Bounding an observable with 2-RDM conditions: one C=C bond and one empty orbital of the molecule C=C1BC1 with its C1–C2 bond stretched to 1.70 Å

The molecule C₃H₅B (SMILES C=C1BC1, with its heavy atoms numbered from the left), with its C1–C2 bond stretched from 1.32 to 1.70 Å. We keep 4 electrons in 5 localized RHF/cc-pVDZ orbitals, and freeze the other 24. Filled in the mean field: 1 = σ(C1–C2), 2 = π(C1–C2). Empty: 3 = p(B), 4 = π*(C1–C2), 5 = σ*(C1–C2).

H = Σ h_pq E_pq + ½ Σ (pq|rs)(E_pq E_rs − δ_qr E_ps), where E_pq = a_p†a_q + b_p†b_q, and a and b annihilate up and down electrons. Our bounds are for this finite model, defined by these rounded integrals, with h_pq = h_qp, (pq|rs) = (qp|rs) = (rs|pq) and all others zero. All energies are in millihartree.
h11 = −2105, h22 = −1506, h33 = −760, h44 = −1413, h55 = −1407, h15 = 30, h23 = 160, h24 = 25, h34 = 42
(11|11) = 631, (11|22) = 426, (11|33) = 239, (11|44) = 462, (11|55) = 601, (22|22) = 378, (22|33) = 254, (22|44) = 409, (22|55) = 428, (33|33) = 464, (33|44) = 243, (33|55) = 246, (44|44) = 469, (44|55) = 485, (55|55) = 618
(12|12) = 43, (13|13) = 6, (14|14) = 23, (15|15) = 155, (23|23) = 32, (24|24) = 135, (25|25) = 22, (34|34) = 15, (35|35) = 4, (45|45) = 36
(11|15) = −7, (11|23) = −67, (11|24) = −5, (11|34) = 12, (22|15) = −12, (22|23) = −41, (22|24) = −17, (22|34) = 10, (33|15) = −41, (33|23) = 56, (33|24) = −59, (33|34) = 19, (44|23) = −57, (44|24) = 1, (44|34) = 8, (55|15) = −9, (55|23) = −66, (55|24) = −6, (55|34) = 13
(12|13) = −15, (12|14) = −2, (12|25) = −2, (12|35) = 4, (12|45) = 36, (13|14) = 2, (13|25) = 2, (13|35) = −2, (13|45) = −13, (14|25) = 22, (14|35) = −9, (14|45) = −1, (15|23) = −3, (15|24) = 111, (15|34) = −37, (23|24) = −9, (23|34) = −1, (24|34) = −41, (25|35) = −8, (25|45) = −2, (35|45) = 3

We want two-sided bounds on A = n3 + n4 + n5, the number of electrons excited into p(B), π*(C1–C2) and σ*(C1–C2), in the lowest singlet. Which conditions matter for it? The variational 2-RDM (two-electron reduced density matrix) lower bound, or bootstrap, is a semidefinite program. Its unknowns are the one- and two-body moments (expectation values), and it minimizes ⟨H⟩ under conditions that the true state meets. The moments that it finds, the minimizer, need not be those of any state. They can be taken real, and averaged over spin rotations and the changes of orbitals' signs that leave H unchanged. We start with the sum rules ⟨N⟩ = 4, ⟨E_pq N⟩ = 4⟨E_pq⟩ and ⟨S²⟩ = 0, and with ⟨O†O⟩ ≥ 0 for every O that removes two electrons (the P condition), adds two (Q) or moves one (G). To bound A, we minimize ⟨A⟩ or ⟨−A⟩ instead, with the ceiling ⟨H⟩ ≤ −4671.94, which is just above the energy of the trial state. At each step we try further conditions, going on to larger ones, up to a limit, if none gains much. We shortlist them by their results, and from that list keep the cheapest that narrows the range at least nine tenths as much as the best. Tables also give the gain in the energy bound.

For orbital 1, say, α1 = a1†a1, β1 = b1†b1, α1′ = 1 − α1, n1 = E11, m1 = 2 − n1, S1 is its spin, and z1, s1 and d1 project on zero, single and double occupation. A configuration lists the number of electrons in each orbital. We compare with a trial state, here the lowest singlet eigenvector, at −4671.945. Its main configurations, with their weights rounded down, are 22000 90.6%, 20020 5.6%, 11011 1.6%, 02002 0.80%, 20110 0.56%, 00022 0.14%. Numbers are computed in floating point unless they are called proved. Proved bounds are rounded outwards. Unproved energies and gains can be off by 1 in their last digit, as we round them so that they add up. Working uses the printed numbers, an expectation value given without working uses the unrounded moments, and a 0 may be a small number rounded.

The trial state has ⟨A⟩ = 0.1867. Adding λA to H, made Hermitian, would change its energy by λ⟨A⟩ − ½χλ² to second order, with χ = 1.22 per hartree. So actual states with a small extra energy g can shift ⟨A⟩ by about √(2χg). P, Q and G bound the energy by −4674.712, which is g = 2.772 below the ceiling, and that suggests a range of ±0.0822. Diagonalizing H + λA for all λ shows that actual singlet states within that g shift it by −0.0717 and +0.0925 at most.

Step 1. The range is 0.1251 to 0.2924, a width of 0.1673. We always look at the end that is further from the trial state's value. Here that is the upper end, the minimizer of ⟨−A⟩. We show a few of the moments, rounded, in units of 10⁻⁴. We mostly pick ones that differ a lot from the trial state's, or that A or a test below depends on.
moment | meaning | trial state | minimizer
d5 | σ*(C1–C2) doubly occupied | 99 | 148
m2 | holes in π(C1–C2) | 1501 | 2455
n3 | electrons in p(B) | 92 | 193
n4 | electrons in π*(C1–C2) | 1408 | 2273
n5 | electrons in σ*(C1–C2) | 367 | 459
m2n4 | holes in π(C1–C2) times electrons in π*(C1–C2) | 2625 | 4386
E42² | a pair from π(C1–C2) to π*(C1–C2) | −4606 | −5837
Against the trial state, the minimizer changes the terms of H that move no electrons by +29.51. Among the others, it saves most on moving a pair from π(C1–C2) to π*(C1–C2) (−16.61), then a pair from σ(C1–C2) to σ*(C1–C2) (−6.43).

To find the numbered tests, we scan thousands of simple inequalities at the minimizer, and pick a few that it breaks, favouring short ones with a large estimated gain.

(1) The spin of π(C1–C2) can couple to σ*(C1–C2) only while that holds one electron, and S2·S5 is −¾ in a singlet and ¼ in a triplet. So S2·S5 ≤ ¼ s5.
⟨¼ s5 − S2·S5⟩ = ¼(164) − 61 = −20, which is impossible. The trial state gives 1.1.

(2) The spin of σ*(C1–C2) can't pair fully with σ(C1–C2) and π*(C1–C2) at once. They have spin j ≤ 1, and its product with a spin ½ is at least −(j + 1)/2. So S5·(S1 + S4) ≥ −s5.
⟨s5 + S1·S5 + S4·S5⟩ = 164 + (−84) + (−102) = −22, which is impossible. The trial state gives 2.1.

(3) An odd number of electrons in π(C1–C2) and p(B) leaves a net spin. With Y = m2 − n3 − 2 n4 + 1 and T = S2 + S3, Y + 2Tz is odd, so its square is at least 1, and averaging over rotations gives 3Y² + 4T² ≥ 3.
⟨Y²⟩ = ⟨1 + 3 m2 − n3 + 2 z2 + 2 d3 + 8 d4 − 2 m2n3 − 4 m2n4 + 4 n3n4⟩ = 10000 + 3(2455) − 193 + 2(1147) + 2(15) + 8(987) − 2(360) − 4(4386) + 4(139) = 9684
⟨T²⟩ = ⟨¾ s2 + ¾ s3 + 2 S2·S3⟩ = ¾(162) + ¾(162) + 2(−18) = 207
⟨3Y² + 4T² − 3⟩ = 3(9684) + 4(207) − 30000 = −120, which is impossible. The trial state gives 143.

Erdahl's T2 condition is ⟨O†O + OO†⟩ ≥ 0 for any sum O of products of a creator followed by two annihilators. The three-body terms cancel. T2′ extends T2 by letting each of its two squares add its own single annihilators, on any of the same orbitals, to O. Braces limit O to some orbitals. Three sets in braces give the orbitals for each of O's three factors. We can ask that a few orbitals have a positive reduced density matrix, with only the electron numbers and spins that the other orbitals can complete. Its higher moments are new unknowns, shared with any other condition on those orbitals. The Brillouin conditions are ⟨[H, E_pq]⟩ = 0, which holds in any eigenstate.
A condition's cost is its number of Lagrange multipliers: one for an equation or inequality, and r(r + 1)/2 for each spin block with r rows, which makes 1000 for P, Q and G.
To search for good orbitals for a type of condition, we estimate the gains of many choices for the end that we look at, solve with up to three of the most promising, and list the best for that end. Other candidates may just take the orbitals of a numbered test. In all we solve with 18 conditions, and list 10. From a long list like this one we also drop some at random, but never the best of all for that end.
condition | cost | energy gain | least ⟨A⟩ | greatest ⟨A⟩ | width
(1) alone | 1 | 0.091 | 0.1254 | 0.2897 | 0.1643
Brillouin conditions | 10 | 0.000 | 0.1253 | 0.2921 | 0.1668
(1) for every choice of orbitals | 20 | 0.097 | 0.1254 | 0.2891 | 0.1637
(2) for every choice of orbitals | 30 | 0.087 | 0.1254 | 0.2893 | 0.1639
(3) for every choice of orbitals | 30 | 0.016 | 0.1251 | 0.2919 | 0.1668
T2′ on {2,5} | 81 | 0.095 | 0.1254 | 0.2898 | 0.1644
density matrix of {1,4,5} | 91 | 0.465 | 0.1289 | 0.2803 | 0.1514
density matrix of {2,3,4} | 91 | 0.061 | 0.1257 | 0.2909 | 0.1652
density matrix of {1,2,5} | 91 | 0.527 | 0.1294 | 0.2785 | 0.1491
T2 on {2,4,5}†{5}{1,4} | 99 | 0.534 | 0.1291 | 0.2793 | 0.1502
The Brillouin conditions close 0% of the energy gap, and under 1% of the range. We keep the density matrix of {1,2,5}.

Step 2. We look at the upper end, the minimizer of ⟨−A⟩.
moment | meaning | trial state | minimizer
m2 | holes in π(C1–C2) | 1501 | 2329
n3 | electrons in p(B) | 92 | 177
n4 | electrons in π*(C1–C2) | 1408 | 2155
n5 | electrons in σ*(C1–C2) | 367 | 452
m1n5 | holes in σ(C1–C2) times electrons in σ*(C1–C2) | 551 | 728

(4) This tests the amplitude for moving two electrons from π(C1–C2) and π*(C1–C2) to σ(C1–C2) and σ*(C1–C2) with the T2 operators u = b2†a1a5 and v = b5†a4a5, writing (u,v) for ⟨u†v + vu†⟩.
(u,u) = ⟨α1β2′α5 + α1′β2α5′⟩ = ⟨½ m1 − ¼ m1m2 − ¼ m1n5 + ¼ m2n5 + ⅓ S1·S2 + ⅓ S1·S5 + ⅓ S2·S5⟩ = ½(456) − ¼(298) − ¼(728) + ¼(302) + ⅓(−80) + ⅓(−81) + ⅓(40) ≈ 6.7
(v,v) = ⟨α4α5β5′ + α4′α5′β5⟩ = ⟨½ n5 − d5 + ⅔ S4·S5⟩ = ½(452) − 143 + ⅔(−84) = 27
(u,v) = ⟨−a1†b5†b2a4⟩ = ⟨−⅙ E12E54 − ⅓ E52E14⟩ = −⅙(−128) − ⅓(−45) ≈ 36
For O = 3u − 2v, (O,O) = 9(6.7) + 4(27) − 12(36) ≈ −264, which is impossible. The trial state gives 16.7.

T1 is like T2, but for products of three annihilators. Doublet or quartet limits O to that spin.
We solve with 27 conditions, and list 10.
condition | cost | energy gain | least ⟨A⟩ | greatest ⟨A⟩ | width
(4) alone | 1 | 0.200 | 0.1310 | 0.2736 | 0.1426
Brillouin conditions | 10 | 0.012 | 0.1295 | 0.2773 | 0.1478
T2 on {2,5}†{5}{1,4} | 46 | 0.246 | 0.1319 | 0.2732 | 0.1413
density matrix of {2,4,5} | 91 | 0.179 | 0.1307 | 0.2734 | 0.1427
T2 on {2,5}†{5}{1,2,4} | 99 | 0.253 | 0.1320 | 0.2730 | 0.1410
doublet T2 on {2,5}†{1,4}{2,5} | 136 | 0.199 | 0.1312 | 0.2743 | 0.1431
T1 on {1,2,4,5} | 220 | 0.779 | 0.1361 | 0.2554 | 0.1193
T1 on {1,2}{1,5}{1,2,3,4} | 238 | 0.744 | 0.1354 | 0.2570 | 0.1216
doublet T2 on {1,2,4,5}†{2}{1,4,5} | 300 | 0.294 | 0.1302 | 0.2708 | 0.1406
T2′ on {1,5}†{2,4}{2,3,4} | 372 | 0.402 | 0.1320 | 0.2658 | 0.1338
We keep T1 on {1,2,4,5}.

Step 3. We look at the upper end, the minimizer of ⟨−A⟩.
moment | meaning | trial state | minimizer
m2 | holes in π(C1–C2) | 1501 | 2119
n3 | electrons in p(B) | 92 | 169
n4 | electrons in π*(C1–C2) | 1408 | 1960
n5 | electrons in σ*(C1–C2) | 367 | 425
E42² | a pair from π(C1–C2) to π*(C1–C2) | −4606 | −5421

We solve with 21 conditions, and list 10.
condition | cost | energy gain | least ⟨A⟩ | greatest ⟨A⟩ | width
Brillouin conditions | 10 | 0.004 | 0.1362 | 0.2548 | 0.1186
T2 on {3,4}†{3}{2,4} | 46 | 0.017 | 0.1365 | 0.2552 | 0.1187
density matrices of {1,4,5} and {2,3,4} | 182 | 0.060 | 0.1371 | 0.2532 | 0.1161
T1 on {2,3,4,5} | 220 | 0.053 | 0.1365 | 0.2528 | 0.1163
density matrices of {1,2,3}, {1,2,4}, {1,4,5} and {2,3,4} | 364 | 0.155 | 0.1380 | 0.2503 | 0.1123
density matrix of {1,2,4,5} | 475 | 1.014 | 0.1563 | 0.2224 | 0.0661
T2′ on {1,2,3,4,5}†{1,2}{1,2} | 480 | 0.369 | 0.1430 | 0.2469 | 0.1039
T1 on {1,5}{2,3,4}{1,2,3,4,5} | 510 | 0.361 | 0.1415 | 0.2440 | 0.1025
all of T1 | 875 | 0.529 | 0.1442 | 0.2386 | 0.0944
T2′ on {2,3,4,5}†{1,2,4}{1,2,4} | 1159 | 0.702 | 0.1495 | 0.2362 | 0.0867
We keep the density matrix of {1,2,4,5}.

Step 4. We look at the upper end, the minimizer of ⟨−A⟩.
moment | meaning | trial state | minimizer
m2 | holes in π(C1–C2) | 1501 | 1826
n3 | electrons in p(B) | 92 | 127
n4 | electrons in π*(C1–C2) | 1408 | 1699
n5 | electrons in σ*(C1–C2) | 367 | 398
E42² | a pair from π(C1–C2) to π*(C1–C2) | −4606 | −5040

We solve with 28 conditions, and list 10.
condition | cost | energy gain | least ⟨A⟩ | greatest ⟨A⟩ | width
Brillouin conditions | 10 | 0.010 | 0.1568 | 0.2219 | 0.0651
T1 on {1,2,3} | 37 | 0.000 | 0.1563 | 0.2224 | 0.0661
density matrix of {2,3,4,5} | 475 | 0.191 | 0.1631 | 0.2133 | 0.0502
T2′ on {1,2,3} | 606 | 0.000 | 0.1563 | 0.2224 | 0.0661
T2′ on {1,3,4,5}†{1,2}{2,5} | 819 | 0.019 | 0.1568 | 0.2215 | 0.0647
doublet T1 | 820 | 0.094 | 0.1591 | 0.2178 | 0.0587
all of T1 | 875 | 0.094 | 0.1591 | 0.2178 | 0.0587
quartet T2 | 1275 | 0.158 | 0.1614 | 0.2146 | 0.0532
T2′ on {1,2,3,4} | 2928 | 0.040 | 0.1575 | 0.2206 | 0.0631
T2′ on {2,3,4,5}†{1,2,5}{1,2,3,4,5} | 5131 | 0.355 | 0.1719 | 0.2025 | 0.0306
We keep T2′ on {2,3,4,5}†{1,2,5}{1,2,3,4,5}.

For comparison, we add whole conditions to P, Q and G in place of ours.
condition | cost | energy gap | width | width with the Brillouin conditions too
all of T1 | 875 | 0.946 | 0.0951 | 0.0948
all of T2′ | 10455 | 0.136 | 0.0370 | 0.0369

For the conditions that we kept, the Lagrange multipliers write A and −A as constants plus terms with nonnegative expectation values (sum-of-squares certificates, too long to print). Rounding them and the trial state, checking in exact arithmetic and rounding the result outwards proves 0.1719 ≤ ⟨A⟩ ≤ 0.2026.